The three lowest ¹S levels of Fe²²⁺, by Lehmann's method

Fe²²⁺ has four electrons around a clamped point nucleus of charge Z = 26. In the continuum, H = Σᵢ(pᵢ²/2 − 26/rᵢ) + Σᵢ<ⱼ 1/rᵢⱼ hartree. The sector ¹S has spin 0, L = 0 and even parity, with multiplets at E₁ ≤ E₂ ≤ …. Enclose E₁, E₂ and E₃.

Bounds and ranges are rounded outwards (lower ends down, upper ends up), with c and η rounded up. Gaps and the last table's ranges come from the printed numbers.

For a large nuclear charge Z, first-order perturbation theory gives:
order as Z → ∞ | configuration | energy | at Z = 26
1 | 94.9% 1s²2s² and 5.1% 1s²2p² | −(5/4)Z² + 1.5593Z | −804.46
2 | 94.9% 1s²2p² and 5.1% 1s²2s² | −(5/4)Z² + 1.7906Z | −798.44
3 | 96.4% 1s²2s3s and 3.6% 1s²2p3p | −(85/72)Z² + 1.3030Z | −764.18
4 | 96.4% 1s²2p3p and 3.6% 1s²2s3s | −(85/72)Z² + 1.4300Z | −760.88

Lehmann's method needs a proved count of the ¹S levels below some ρ. Bazley's inequality 1/r₁₂ ≥ P(P r₁₂ P)⁻¹P gives solvable Hamiltonians below H, where P projects on pairs from a set of hydrogenic and compact Slater-type orbitals. All omitted orbitals of each l are lowered to the first of them (marked ≥) and feel no repulsion, so the lowest state that uses one is infinitely degenerate, and caps every bound.
orbitals | states | cap (core + omitted orbitals) | E₁ ≥ | E₂ ≥ | E₃ ≥ | E₄ ≥
no repulsion | – | – | −845 | −845 | −798.056 | −798.056
1s–3s, 2p–3p | 34 | ²S + ≥4s at −760.484 | −811.955 | −807.689 | −770.992 | −768.754
1s–3s, 2p–3p + 2 compact | 125 | ²S + ≥4s at −757.135 | −807.916 | −804.063 | −767.467 | −765.458
1s–3s, 2p–3p + 5 compact | 463 | ²S + ≥4s at −756.305 | −806.692 | −802.525 | −766.446 | −764.236
1s–4s, 2p–4p + 5 compact | 963 | ²S + ≥5s at −748.654 | −806.582 | −802.370 | −766.150 | −763.847
1s–4s, 2p–4p + 9 compact | 2758 | ²S + ≥5s at −748.360 | −806.106 | −801.530 | −765.721 | −763.209
1s–4s, 2p–4p + 25 compact | 45453 | ²S + ≥5s at −748.074 | −805.636 | −800.415 | −765.207 | −762.486

From above, 500 Gaussians exp(−Σ aᵢⱼ rᵢ·rⱼ), projected on ¹S, give E₁ ≤ −805.3371, E₂ ≤ −799.8403 and E₃ ≤ −764.896. E₁ and E₂ are at least 4.9 apart; E₂ and E₃ are at least 34 apart; E₃ and E₄ are at least 2.4 apart. So exactly three levels lie below ρ = −762.486.

If (H − x)(H − ρ)/(H + c) is negative on a j-dimensional trial space, with H + c > 0, at least j levels lie between x and ρ. For normalized Ritz vectors ψᵢ with values Uᵢ, the inverse is needed only on Rᵢ = (H − Uᵢ)ψᵢ, and only from above (Goerisch). Split H into kinetic and potential energy, T + V. In this sector H ≥ −805.636, so a dilation gives 0.81T + V ≥ −805.636/0.81. Hence H + c ≥ 0.19(T + 400) for c = 1071 ≥ 0.19 × 400 + 805.636/0.81. Heat kernels then give a matrix η ≥ ⟨Rᵢ,(T + 400)⁻¹Rⱼ⟩. As (ρ + c)/0.19 ≤ 1630, level i loses about 1630ηᵢᵢ/(ρ − Uᵢ) while that is well below the spacings. Otherwise a higher vector's loss can drag down the levels beneath it. The proved bounds solve the whole 3×3 problem, in ball arithmetic.
25 Gaussians (4.4 s):
  U₁ = −804.214, ‖R₁‖² = 80800, η₁₁ = 0.838, proved E₁ ≥ −1007
  U₂ = −796.692, ‖R₂‖² = 127000, η₂₂ = 2.39, proved E₂ ≥ −877.9
  U₃ = −763.661, ‖R₃‖² = 76800, η₃₃ = 0.843, proved E₃ ≥ −831.3
70 Gaussians (18 s):
  U₁ = −805.225, ‖R₁‖² = 35400, η₁₁ = 0.0930, proved E₁ ≥ −837.3
  U₂ = −799.586, ‖R₂‖² = 38800, η₂₂ = 0.216, proved E₂ ≥ −809.54
  U₃ = −764.699, ‖R₃‖² = 34500, η₃₃ = 0.130, proved E₃ ≥ −807.8
200 Gaussians (88 s):
  U₁ = −805.328, ‖R₁‖² = 13800, loss ≈ 1630 × 0.00893/42.8 = 0.34, proved E₁ ≥ −805.673
  U₂ = −799.819, ‖R₂‖² = 16300, loss ≈ 1630 × 0.0217/37.3 = 0.95, proved E₂ ≥ −800.759
  U₃ = −764.881, ‖R₃‖² = 13500, loss ≈ 1630 × 0.0145/2.40 = 9.8, proved E₃ ≥ −774.35
500 Gaussians (630 s):
  U₁ = −805.3371, ‖R₁‖² = 4170, loss ≈ 1630 × 7.37×10⁻⁴/42.9 = 0.028, proved E₁ ≥ −805.3652
  U₂ = −799.8403, ‖R₂‖² = 4760, loss ≈ 1630 × 0.00212/37.4 = 0.092, proved E₂ ≥ −799.9321
  U₃ = −764.896, ‖R₃‖² = 4500, loss ≈ 1630 × 0.00147/2.41 = 0.99, proved E₃ ≥ −765.883

Lower bounds with 500 Gaussians, and gaps relative to binding energies of about 71.0, 65.5 and 30.6:
method | E₁ | E₂ | E₃
comparison Hamiltonian | −805.636 (0.42%) | −800.415 (0.88%) | −765.207 (1.0%)
Lehmann without the weight 1/(H + c) | −2633 (2600%) | −928 (196%) | −903 (451%)
one vector, ρ = the next comparison level | −805.538 (0.28%) | −799.9384 (0.15%) | −765.883 (3.2%)
one vector, ρ = the bound just proved for the level above | −805.522 (0.26%) | −799.9402 (0.15%) | −765.883 (3.2%)
all three vectors together | −805.3652 (0.040%) | −799.9321 (0.14%) | −765.883 (3.2%)
For E₁, moving ρ from −800.415 to −762.486 by including the higher vectors narrows the gap by a factor of 7.1.

The ¹S continuum starts at the lowest ²S level of Fe²³⁺, which a separate calculation puts in [−734.317, −734.315]. The best enclosures follow, with each binding energy also written as 264.5/ν². The last two columns are the trial states', and uncertified.
i | Eᵢ | Eᵢ − E₁ | binding | ν | ⟨Σrᵢ⟩ | repulsion
1 | [−805.3652, −805.3371] | 0 | [71.020, 71.051] | [1.92942, 1.92985] | 0.603 | 38.78
2 | [−799.9321, −799.8403] | [5.40, 5.53] | [65.523, 65.618] | [2.0077, 2.0092] | 0.543 | 43.75
3 | [−765.207, −764.896] | [40.13, 40.47] | [30.57, 30.90] | [2.925, 2.942] | 0.922 | 32.44